Bounds from closed walks for the attractive Hubbard model on the square lattice at n = 1

Spin-½ electrons move on an infinite two-dimensional lattice. The bond vectors, in the lattice basis, are (1,0), (0,1). Each site has four bonds.

  H = −Σ_bonds t T_ij + Σ_sites U d_i,

with T_ij = Σ_σ (c†_iσ c_jσ + h.c.), n_i = n_i↑ + n_i↓ and d_i = n_i↑ n_i↓. Here t = 1 and U = −8. There is n = 1 electron per site, and e is the ground-state energy per site. What do closed walks prove about e and ⟨d⟩?

Bounds are rounded outwards (lower ones down, upper ones up). Gaps come from the printed bounds.

The Langer–Mattis bound. The lattice is bipartite, so averaging over particle–hole conjugation makes every ⟨n_iσ⟩ = ½. Then b_iσ = (2n_i,−σ − 1)c_iσ has {b, b†} = 1 and ⟨{c, b†}⟩ = 0, so c and b obey Pauli's principle as two orbitals would. Since d = (c†b + b†c)/4 + n_σ/2, H is quadratic in them apart from U/4 per site, and a level ε of the hopping matrix gives the block [[ε, −1], [−1, 0]] for each spin. Filling the negative levels gives
  e ≥ −2 − avg √(ε² + 4),
where avg is the mean over that matrix's spectrum. The Fermi sea in a staggered potential ±Δ, averaged over its sign, has ⟨d_i⟩ = ¼ + m_i², m_i being its staggered shift of ⟨n_i↑⟩. With |U|m² ≥ 2Δm − Δ²/|U|,
  e ≤ −2 + Δ²/8 − avg √(ε² + Δ²).

The band is ε = −2 cos k₁ − 2 cos k₂. Let w count the walks of j steps to each site. Then Σw², averaged over the start, is M_2j = avg ε^2j.
  From the origin, by j:
    1: 1 on (−1,0), (0,−1), (0,1), (1,0). Σw² = 4.
    2: 4 on (0,0); 2 on (−1,−1), (−1,1), (1,−1), (1,1); 1 on (−2,0), (0,−2), (0,2), (2,0). Σw² = 36.
    3: 9 on (−1,0), (0,−1), (0,1), (1,0); 3 on (−2,−1), (−2,1), (−1,−2), (−1,2), (1,−2), (1,2), (2,−1), (2,1); 1 on (−3,0), (0,−3), (0,3), (3,0). Σw² = 400.
    4: 36 on (0,0); 24 on 4 sites; 16 on 4 sites; 6 on 4 sites; 4 on 8 sites; 1 on 4 sites. Σw² = 4900.
    5: 100 on 4 sites; 50 on 8 sites; 25 on 4 sites; 10 on 8 sites; 5 on 8 sites; 1 on 4 sites. Σw² = 63504.
    6: 400 on (0,0); 300 on 4 sites; 225 on 4 sites; 120 on 4 sites; 90 on 8 sites; 36 on 4 sites; 20 on 4 sites; 15 on 8 sites; 6 on 8 sites; 1 on 4 sites. Σw² = 853776.
So M_2 = 4, M_4 = 36, M_6 = 400, M_8 = 4900, M_10 = 63504 and M_12 = 853776.

In x = ε², the square root has negative even derivatives and positive odd ones. So Gauss's quadrature overestimates its mean, and Radau's, with an extra node at x = 0, underestimates it.
  One Gauss node, at M_2: e ≥ −2 − √(4 + 4) ≥ −4.8285.
  One Radau node, at M_4/M_2 = 9 with weight M_2²/M_4 = 4/9, and Δ = 3.6: −2 + 1.62 − (5/9) × 3.6 − (4/9)√(9 + 12.96) gives e ≤ −4.4627.
More nodes are zeros of the orthogonal polynomials P_(j+1) = εP_j − a_j P_(j−1), with a_j = 4, 5, 3.8, 409/95, 30095/7771, ≈4.1692. Numbers marked ≈ are rounded from exact fractions, which the later steps use. An equation with ≈ has rounded coefficients, and the nodes solve the exact one. Each sum is of weight × square root, and its bound is certified from unrounded values.
  Gauss, to M_6: 5x² − 64x + 76 = 0 at 1.32457 and 11.47543; 0.73643 × 2.30750 + 0.26357 × 3.93388 ≈ 2.73616, so e ≥ −4.7362.
  Radau, to M_8, Δ = 3.6: 19x² − 325x + 1025 = 0 at 4.17084 and 12.93443; 0.39903 × 3.60000 + 0.43056 × 4.13894 + 0.17041 × 5.08866 ≈ 4.08573, so e ≤ −4.4657.
  Gauss, to M_10: 409x³ − 8580x² + 42339x − 24076 = 0 at 0.65216, 6.55429 and 13.77155; 0.58063 × 2.15689 + 0.29846 × 3.24874 + 0.12091 × 4.21563 ≈ 2.73169, so e ≥ −4.7317.
  Radau, to M_12, Δ = 3.6: x³ − 25.147x² + 174.83x − 283.78 ≈ 0 at 2.333967, 8.487277 and 14.325956; 0.316254 × 3.600000 + 0.377862 × 3.910750 + 0.216487 × 4.631120 + 0.089397 × 5.223596 ≈ 4.085789, so e ≤ −4.4657.
Walks of 16, 24 or 32 steps give −4.7314 ≤ e ≤ −4.4657, in <0.1 s. By Radau's rule the lower formula is at most −4.7313.

Anderson's bound instead spreads one cell of H − μN over equivalent terms of an operator h on the sites 01 02 10 11 12 21, numbered from 1, and takes its lowest level over all particle numbers. Sites are named by position, so 10 is the site at (1,0). The best weights, at μ = −4, round to
  h = −0.23(T_12 + T_25)/2 − 1.01(T_14 + T_45)/2 − 0.76(T_34 + T_46)/2 − 1.36(d_1 + d_5)/2 − 0.37 d_2 − 0.28(d_3 + d_6)/2 − 5.99 d_4 + 0.68(n_1 + n_5)/2 + 0.18 n_2 + 0.14(n_3 + n_6)/2 + 3 n_4.
With 0, 1, 2, … electrons the lowest levels are about 0.00, −0.10, −0.71, −0.66, −0.791, −0.741, −0.790, −0.74, −0.789, −0.67, −0.72, −0.10, 0.00. The proved minimum gives e ≥ −0.7906 − 4 = −4.7906. A separate certificate, not shown, has less rounded coefficients, and its own minimum over all particle numbers gives −4.7895.
Below, U varies, and the best bounds' gap is relative to U/2 minus the upper bound.
U | Langer–Mattis | cluster | upper bound | gap
−2 | −2.2606 | −2.5616 | −2.1380 | 11%
−4 | −3.0256 | −3.2324 | −2.7970 | 29%
−8 | −4.7314 | −4.7895 | −4.4657 | 57%
−16 | −8.4466 | −8.3958 | −8.2451 | 61%
−32 | −16.2419 | −16.1813 | −16.1243 | 46%
The cluster is better at U = −16 and −32. At large |U| the two formulas tend to U/2 − 8/|U| and U/2 − 4/|U|.

Thus, at U = −8, −4.7314 ≤ e ≤ −4.4657. The lower bound comes from walks of 32 steps, by a separate certificate that is not shown. Since e is concave in U with slope ⟨d⟩, the chord to U = −2 gives ⟨d⟩ ≥ (−2.2606 + 4.4657)/6 ≥ 0.367, and that to U = −32 gives ⟨d⟩ ≤ (−4.4657 + 16.1813)/24 ≤ 0.489. Uncertified, the lower formula's slope is 0.445, and a matrix-product state with about the energy of the upper bound has 0.453.